Delsarte–Yudin bounds for 34 quaternionic lines on ℍP² with the softened repulsion 1/(r² + 0.2)^(3/2)

N = 34 lines in quaternionic 3-space act as classical particles. Unit vectors x and y have the distance r = √(1 − |⟨x,y⟩|²). The energy E sums 1/(r² + 0.2)^(3/2) over all 561 pairs, and E₀ is its minimum.

Bounds are rounded outwards (lower ones down, upper ones up). Gaps come from the printed bounds.

With t = |⟨x,y⟩|², a pair has f(t) = 1/(1.2 − t)^(3/2). The zonal polynomials of ℍP² are P₁ = (3t − 1)/2, P₂ = (28t² − 21t + 3)/10, P₃ = (30t³ − 36t² + 12t − 1)/5, P₄ = (99t⁴ − 165t³ + 90t² − 18t + 1)/7, … By the addition theorem, each structure factor S_k = 1 + (1/17) Σ_pairs P_k(t) is a sum of squares. For h = Σ c_k P_k,
E = 578 c₀ − 17 h(1) + Σ_pairs (f − h) + 17 Σ_(k≥1) c_k S_k,
so E₀ ≥ 578 c₀ − 17 h(1) if h ≤ f and c₁, c₂, … ≥ 0.

Where should h touch f? The uniform moments are ⟨t^j⟩ = 1/3, 1/7, 1/14, … If S₁ to S_m vanished, a particle's 33 partners would have Σ t^j = 34⟨t^j⟩ − 1 = 31/3, 27/7, 10/7, … up to j = m. Rule m, the Gauss or Radau quadrature for these sums, puts w partners at each root t of a polynomial. As f's derivatives are nonnegative, its Hermite interpolant there is an h ≤ f. Each has c_k ≥ 0, and proves E₀ ≥ 17 Σ w f. The last column is the rule's own 1 + Σ w P_(m+1)(t), which no real configuration can make negative. All entries are calculated from the unrounded t and w.
m | polynomial | t (w) | f(t) | lower bound | S_(m+1)
1 | 99t − 31 | 0.313 (33) | 1.197 | 671.6 | −1.7
2 | t(217t − 81) | 0 (5.32), 0.373 (27.68) | 0.7607, 1.330 | 694.82 | 0.067
At m = 3, 532t² − 189t − 3 has a root outside (0, 1). Rule 2 has S₄ = 2.4, S₅ = 0.22, S₆ = 1.3, S₇ = 0.79, S₈ = 1.3, and nothing negative up to k = 14, so by duality those degrees add nothing.

For an explicit h of degree 2, round the nodes to 0, 0.37, 0.37 (doubled where h is tangent). Calculated unrounded and shown to 5 decimals, f's divided differences are
order 0: 0.76073, 1.32246, 1.32246
order 1: 1.5182, 2.38999
order 2: 2.35618
h = 0.76073 + 1.5182t + 2.35618t(t − 0.37)
= 0.76073 + 0.64642t + 2.35618t²
= 1.3128 + 1.60903 P₁ + 0.84149 P₂.
Here f − h = t(t − 0.37)² f⁽³⁾(ξ)/6 ≥ 0, h(1) = 3.76332 and E₀ ≥ 694.8.

The best of 1000 numerical descents has, numerically, 3 kinds of site (16 + 16 + 2), with t from 0 to 0.429. Its verified energy gives 694.82 ≤ E₀ ≤ 696.09. Random positions average 770.46, so the correlation energy (the amount that the upper bound saves) is 74.37. Relative to the correlation energy, the gap is 33% at degree 1 and 1.7% at 2.

Of the remaining gap of 1.27, Σ (f − h) supplies 82.4% (all shares are uncertified, and from unrounded values). Here the trial's pairs are assigned to the relaxed optimum's nearest shell in t:
r | partners, relaxed | partners, trial | share of gap
0.792 | 27.7 | 26.82 | 30.9%
1.000 | 5.32 | 6.18 | 51.5%
The S_k supply 17.6%. Forbidding P_k at degree 2 adds the last column to the relative gap. A 0 means zero within the solvers' tolerance.
k | c_k | relaxed S_k | trial S_k | share of gap | loss
1 | 1.61 | 0 | 2.4×10⁻⁶ | under 0.1% | 360%
2 | 0.849 | 0 | 0.015 | 17.6% | 31%

No slack term can exceed the gap, so a ground state has every r ≥ 0.43 (by interval bounds on the last f − h; the trial's least is 0.756) and S₁ ≤ 1.27/(17c₁) ≤ 0.047.